Temple's bound for an excited level of He₄H₂⁹⁺ as a piece of the simple cubic lattice

Nuclei 1–6, of charges 2, 2, 1, 1, 2, 2, are fixed at (0,1,0), (1,0,0), (1,1,0), (1,1,1), (1,2,1) and (2,1,1), in units of 1.5. An electron in ℝ³, at distances r₁, …, r₆ from them, has H = −½Δ − 2/r₁ − 2/r₂ − 1/r₃ − 1/r₄ − 2/r₅ − 2/r₆ in atomic units. We enclose the lowest level E that transforms like x−y under C₂h, about the centroid, from a trial function's mean ⟨H⟩ and variance σ².

Bounds are rounded outwards (lower ones down, upper ones up), and gaps come from the printed numbers. Each basis's ⟨H⟩ and Eckart's numerator are rounded up, and ρ and Eckart's denominator down.

The point group C₂h makes the sites within {1,2,5,6} and {3,4} equivalent. The distances, which the sums use unrounded, are
site | to 1 | to 2 | to 3 | to 4 | to 5 | to 6 | others' charge/distance, summed
1 | 0 | 2.12 | 1.5 | 2.12 | 2.60 | 3.35 | 3.45
3 | 1.5 | 1.5 | 0 | 1.5 | 2.12 | 2.12 | 5.22

All trial functions below have E's symmetry. If ρ is at most the next level of that symmetry, then ⟨(H−E)(H−ρ)⟩ ≥ 0, so E ≥ ⟨H⟩ − σ²/(ρ − ⟨H⟩) once ⟨H⟩ < ρ. Birman–Schwinger with N Sturmian shells on each of the 6 sites and a bounded tail certifies these floors under the first three such levels:
N | lowest | second | third | time
2 | −10.9 | −6.83 | −6.73 | 20 ms
4 | −6.65 | −4.29 | −3.51 | 20 ms
6 | −5.73 | −3.80 | −3.02 | 40 ms
8 | −5.54 | −3.65 | −2.96 | 0.1 s
12 | −5.45 | −3.58 | −2.95 | 1.7 s
14 | −5.437 | −3.570 | −2.942 | 3.7 s
So take ρ = −3.57.

As a first trial function u, add up
2e^(−0.4rᵢ²) + 10e^(−2rᵢ²) + 7e^(−12rᵢ²) for i = 1,5, and its negative for i = 2,6.
With T = −½Δ and V = T − H, normalized u has ⟨T⟩ = 2.51, ⟨V⟩ = 7.76, ‖Tu‖² = 18.79, 2⟨Tu,Vu⟩ = 63.47 and ⟨V²⟩ = 77.14. So ⟨H⟩ is in [−5.26, −5.25] and σ² = ‖Hu‖² − ⟨H⟩² ≈ 18.79 − 63.47 + 77.14 − 27.58, from unrounded integrals, is at most 4.89, which gives E ≥ −5.26 − 4.89/1.68 ≥ −8.18.

Now give each site Gaussians with exponents 0.04×2.5ʲ, j = 0–32 for s, 0–16 for p, 0–7 for d and 2–5 for f, and keep their combinations of that symmetry; the interval integrals take 9.1 s. Temple uses the Ritz vector, and Lehmann's bound is Temple's maximized over the basis, which grows in j or in angular momentum, whichever gives the smaller σ². The split is the percentage of σ² within 0.06 of a site, from 0.06 to 0.6, and beyond 0.6 (uncertified).
basis | size | ⟨H⟩ | σ² ≤ | split | Temple | Lehmann | its gap/(−E)
s, j≤4 | 5 | −5.091 | 5.09 | 38/51/11 | −8.44 | −7.25 | 40%
s, j≤7 | 8 | −5.289 | 3.57 | 81/13/6 | −7.37 | −6.65 | 25%
s, j≤11 | 12 | −5.295 | 0.917 | 71/6/23 | −5.83 | −5.79 | 9.1%
s, j≤16 | 17 | −5.295 | 0.333 | 21/17/62 | −5.49 | −5.49 | 3.6%
sp, j≤16 | 85 | −5.4079 | 0.0965 | 63/5/32 | −5.461 | −5.457 | 0.91%
sp, j≤21 | 90 | −5.4079 | 0.0421 | 16/11/73 | −5.431 | −5.424 | 0.30%
spd, j≤21 | 146 | −5.41434 | 0.00722 | 85/2/13 | −5.4183 | −5.4181 | 0.069%
spd, j≤26 | 151 | −5.414346 | 0.00171 | 37/8/55 | −5.41528 | −5.41518 | 0.015%
spdf, j≤26 | 191 | −5.414441 | 0.000719 | 87/3/10 | −5.41484 | −5.41482 | 0.0070%
spdf, j≤32 | 197 | −5.4144418 | 0.000139 | 31/18/51 | −5.414518 | −5.414508 | 0.0012%
In the last row Temple's bound is 0.000139/1.84 ≈ 7.6×10⁻⁵ under ⟨H⟩, and beats the Sturmian floor −5.437.

Raising the top exponent from 8.9×10⁸ to 2.2×10¹¹ divides σ² by 5.2 and lifts Temple's bound by 0.00032, while the unrounded ⟨H⟩ moves by less than 10⁻⁹. In the row sp, j≤21, Lehmann's vector cuts Temple's error, measured from −5.4144418, 1.7-fold although only 96% of it is the wanted state; 4% is the last row's second Ritz state, at −3.55.

Leaving out some of the 197 functions moves the two unrounded bounds as follows:
left out | ⟨H⟩ rises by | Lehmann falls by
j>11 | 2.3×10⁻⁵ | 0.039
exponents up to 0.1 | 2.0×10⁻⁷ | 7.9×10⁻⁷
p | 0.0022 | 0.0075
d | 0.0043 | 0.0039
f | 9.5×10⁻⁵ | 0.00035
those on {1,2,5,6} | 0.31 | 0.32
those on {3,4} | 0.00056 | 0.0024

The second level's floor from N = 2, −6.83, is under E itself and can't serve as ρ. With ρ = −4.29 from N = 4, Temple's last gap would be 0.00012 in place of 7.6×10⁻⁵. Lehmann's method with two levels under ρ = −2.95 gives E ≥ −5.414491. Its floor for the second level of this symmetry, with the second Ritz value, puts that level in [−3.55255, −3.55213], which is [1.86189, 1.86237] above E. By Eckart's inequality, at most (⟨H⟩ − E)/(ρ − E) ≤ 5.0×10⁻⁵/1.84 ≤ 2.8×10⁻⁵ of the last Ritz vector's squared norm lies outside the true state. Altogether −5.414491 ≤ E ≤ −5.4144418.